The Jordan–Wigner solution of a cluster–Ising model in a field on a square

Each site has a spin ½ with Pauli matrices X, Y, Z, and a string is a product of these. Enclose the lowest eigenvalue E₀ of
  (a) H = −X₁Z₂X₃ − X₂Z₃X₄ − X₁X₃Z₄ − Z₁X₂X₄ − X₁X₂ − X₂X₃ − X₃X₄ − X₁X₄ − Z₁ − Z₂ − Z₃ − Z₄
  (b) H = 2X₁Z₂X₃ + 2X₂Z₃X₄ + 2X₁X₃Z₄ + 2Z₁X₂X₄ − 2X₁X₂ − 2X₂X₃ + 2X₃X₄ − 2X₁X₄ − 2Z₁ − 2Z₂ − Z₃ − Z₄
  (c) H = −2X₁Z₂X₃ − 2X₂Z₃X₄ − 2X₁X₃Z₄ − 2Z₁X₂X₄ − X₁X₂ − X₂X₃ − X₃X₄ − X₁X₄ − 3Z₁ − 3Z₂ − 3Z₃ − 3Z₄

Bounds, including intermediate ones, are rounded outwards (lower ones down, upper ones up). Percentages come from the rounded numbers as printed.

(a) Let aⱼ = Z₁⋯Zⱼ₋₁Xⱼ and bⱼ = Z₁⋯Zⱼ₋₁Yⱼ, which all anticommute and square to 1. The parity Π = Z₁Z₂Z₃Z₄ commutes with H. Then X₁Z₂X₃ = ia₃b₁, X₂Z₃X₄ = ia₄b₂, X₁X₃Z₄ = −ia₁b₃Π, Z₁X₂X₄ = −ia₂b₄Π, X₁X₂ = ia₂b₁, X₂X₃ = ia₃b₂, X₃X₄ = ia₄b₃, X₁X₄ = −ia₁b₄Π, Z₁ = −ia₁b₁, Z₂ = −ia₂b₂, Z₃ = −ia₃b₃, Z₄ = −ia₄b₄. So H = Σ Mⱼₖ iaⱼbₖ in each sector. Rotating the a's and the b's separately makes M diagonal, so the levels are Σ ±ε over its singular values ε. The level −Σε has Π = sign det M, and each change of a sign flips Π.

For Π = 1, M = [[1, 0, 1, 1], [−1, 1, 0, 1], [−1, −1, 1, 0], [0, −1, −1, 1]] and MMᵀ = [[3, 0, 0, 0], [0, 3, 0, 0], [0, 0, 3, 0], [0, 0, 0, 3]], with characteristic polynomial x⁴ − 12x³ + 54x² − 108x + 81 = (x − 3)⁴. Its roots x = ε² give
  ε² = 3, so ε = √3, four times
As det M = 9, no mode need be excited. The lowest level is −√3 − √3 − √3 − √3 = −4√3 ≈ −6.9282.

For Π = −1, M = [[1, 0, −1, −1], [−1, 1, 0, −1], [−1, −1, 1, 0], [0, −1, −1, 1]] and MMᵀ = [[3, 0, −2, 0], [0, 3, 0, −2], [−2, 0, 3, 0], [0, −2, 0, 3]], with characteristic polynomial x⁴ − 12x³ + 46x² − 60x + 25 = (x − 5)²(x − 1)². Its roots x = ε² give
  ε² = 5, so ε = √5, twice
  ε² = 1, so ε = 1, twice
As det M = −5, no mode need be excited. The lowest level is −1 − 1 − √5 − √5 = −2 − 2√5 ≈ −6.4721.

So E₀ = −4√3 ≈ −6.9282, and the ground state has Π = 1. The term-by-term bound, −12, is 73% too low.

(b) For Π = 1, M = [[2, 0, −2, 2], [−2, 2, 0, −2], [2, −2, 1, 0], [0, 2, 2, 1]] and MMᵀ = [[12, −8, 2, −2], [−8, 12, −8, 2], [2, −8, 9, −2], [−2, 2, −2, 9]], with characteristic polynomial x⁴ − 42x³ + 513x² − 2092x + 1296. Its roots x = ε² give
  0.86 < ε < 0.87, where it goes from about 13 to −11
  2.86 < ε < 2.87, where it goes from about −1.7 to 1.3
  2.93 < ε < 2.94, where it goes from about 2.6 to −0.11
  4.93 < ε < 4.94, where it goes from about −565 to 21
As det M = 36, no mode need be excited. The lowest level is at least −0.87 − 2.87 − 2.94 − 4.94 = −11.62 and at most −11.580.

For Π = −1, M = [[2, 0, 2, −2], [−2, 2, 0, 2], [2, −2, 1, 0], [0, 2, 2, 1]] and MMᵀ = [[12, −8, 6, 2], [−8, 12, −8, 6], [6, −8, 9, −2], [2, 6, −2, 9]], with characteristic polynomial x⁴ − 42x³ + 449x² − 1068x + 16. Its roots x = ε² give
  0.12 < ε < 0.13, where it goes from about 0.71 to −1.9
  1.82 < ε < 1.83, where it goes from about −1.3 to 23
  3.46 < ε < 3.47, where it goes from about 59 to −47
  5.16 < ε < 5.17, where it goes from about −313 to 633
As det M = 4, the lowest mode must be excited. The lowest level is at least −1.83 − 3.47 − 5.17 + 0.12 = −10.35 and at most −10.310.

So −11.620 ≤ E₀ ≤ −11.580, and the ground state has Π = 1. The term-by-term bound, −22, is 89% deeper than this lower bound.

(c) For Π = 1, M = [[3, 0, 2, 1], [−1, 3, 0, 2], [−2, −1, 3, 0], [0, −2, −1, 3]] and MMᵀ = [[14, −1, 0, 1], [−1, 14, −1, 0], [0, −1, 14, −1], [1, 0, −1, 14]], with characteristic polynomial x⁴ − 56x³ + 1172x² − 10864x + 37636 = (x² − 28x + 194)². Its roots x = ε² give
  ε² = 14 − √2, so 3.547 < ε < 3.548, twice
  ε² = 14 + √2, so 3.926 < ε < 3.927, twice
As det M = 194, no mode need be excited. The lowest level is at least −3.548 − 3.548 − 3.927 − 3.927 = −14.95 and at most −14.946.

For Π = −1, M = [[3, 0, −2, −1], [−1, 3, 0, −2], [−2, −1, 3, 0], [0, −2, −1, 3]] and MMᵀ = [[14, −1, −12, −1], [−1, 14, −1, −12], [−12, −1, 14, −1], [−1, −12, −1, 14]], with characteristic polynomial x⁴ − 56x³ + 884x² − 2704x = x(x − 26)²(x − 4). Its roots x = ε² give
  ε² = 26, so ε = √26, twice
  ε² = 4, so ε = 2
  ε² = 0, so ε = 0
As det M = 0, a zero mode fixes the parity at no cost. The lowest level is −2 − √26 − √26 = −2 − 2√26 ≈ −12.1980.

So −14.950 ≤ E₀ ≤ −14.946, and the ground state has Π = 1. The term-by-term bound, −24, is 61% deeper than this lower bound.